Casimir inequalities for the spin-(½, 3/2) Heisenberg asymmetric sawtooth chain

Each cell n ∈ ℤ has spins aₙ and bₙ of lengths ½ and 3/2 (ħ = 1), and

H = Σₙ [2 aₙ·bₙ + bₙ·aₙ₊₁ + 3 aₙ·aₙ₊₁].

Bound the ground-state energy per cell, e, in exact rationals by adding angular momenta.

Bounds and percentage ranges are rounded outwards (lower ends down, upper ends up). The gap and percentages come from the printed bounds.

Averaged over n, let x = ⟨aₙ·bₙ⟩, y = ⟨bₙ·aₙ₊₁⟩ and z = ⟨aₙ·aₙ₊₁⟩, so that e = 2x + y + 3z. A block here is two groups of spins, with one coupling inside each and one between them. The pairs in a group of total length A add up to [A(A + 1) − Σs(s + 1)]/2, and groups of lengths A ≥ B have a scalar product in [−B(A + 1), AB]. A block's lowest level is a linear inequality on the means, and a linear program combines these.

Single bonds give x ≥ −5/4, y ≥ −5/4 and z ≥ −3/4, so e ≥ −5/2 − 5/4 − 9/4 = −6.

Blocks of three spins:
- With b₁ + a₂ of length 1 or 2, 4 a₁·(b₁ + a₂) + b₁·a₂ is at least −4 − 5/4 = −21/4 or −6 + 3/4 = −21/4, so 4x + y + 4z ≥ −21/4 (the last optimum had −37/4).
- With a₁ + a₂ of length 0 or 1, 2 b₁·(a₁ + a₂) + 5 a₁·a₂ is at least 0 − 15/4 = −15/4 or −5 + 5/4 = −15/4, so 2x + 2y + 5z ≥ −15/4 (was −35/4).
Then e = (1/3)(4x + y + 4z) + (1/3)(2x + 2y + 5z) ≥ −7/4 − 5/4 = −3. An optimal point is x = −23/20, y = −17/20, z = 1/20. Such blocks of four, five or six gain nothing in x, y and z alone.

All two-group blocks of up to six among seven consecutive spins (ordered a₁, b₁, a₂, …), with 12 unknowns, stay at −3.

From above, take products of blocks in which two groups at full length are coupled to their least total spin. The projection theorem gives the moments, and a bond between blocks has their product. Periods of 1, 2, 3 and 4 cells were searched.
- Single spins, repeated every cell: point a₁ up and b₁ down. Then x = −3/4, y = −3/4 and z = 1/4, so e ≤ −3/2 = −1.5.
- Pairs, repeated every cell: couple b₁ with a₁ to total spin 1, pointing up, so that ⟨a₁·b₁⟩ = −5/4, ⟨bᶻ₁⟩ = 5/4 and ⟨aᶻ₁⟩ = −1/4. Then x = −5/4, y = −5/16 and z = 1/16, so e ≤ −21/8 = −2.625.
- Up to five spins: nothing lower was found.

Numerically, locally translation-invariant density matrices on 8 spins certify e ≥ −2.73301 (2 s for the best cluster tried), and a matrix-product state of bond dimension 32 certifies e ≤ −2.7312 (0.8 s). The gap between the rational bounds −3 and −21/8 is 0.375, about 14% of |e| ≈ 2.7312. By the numerical bounds, the rational lower bound's own error is 71 to 72% of that gap.

The matrix-product state has x = −1.183, y = −0.329 and z = −0.012 (uncertified). Its excess over −3 is the sum of each inequality's slack times its multiplier:

inequality | slack | multiplier | product
4x + y + 4z ≥ −21/4 | 0.141 | 1/3 | 0.047
2x + 2y + 5z ≥ −15/4 | 0.666 | 1/3 | 0.222

These products, from the rounded means, add up to 0.269.

With coupling J on the z bonds, e = 2x + y + Jz. Other blocks then matter too:
- a₂·(b₁ + b₂) ≥ −½×(3 + 1), so x + y ≥ −2.
- a₂·(a₁ + b₂ + a₃) ≥ −½×(5/2 + 1), so x + 2z ≥ −7/4.
- a₂·(a₁ + a₃) ≥ −½×(1 + 1), so z ≥ −1/2.

J | optimal x, y, z | e ≥
0 to 4/3 | −5/4, −3/4, 1/8 | −13/4 + (1/8)J
4/3 to 3 | −23/20, −17/20, 1/20 | −63/20 + (1/20)J
3 to 9/2 | −11/12, 1/12, −5/12 | −7/4 − (5/12)J
9/2 to 8 | −3/4, 1/8, −1/2 | −11/8 − (1/2)J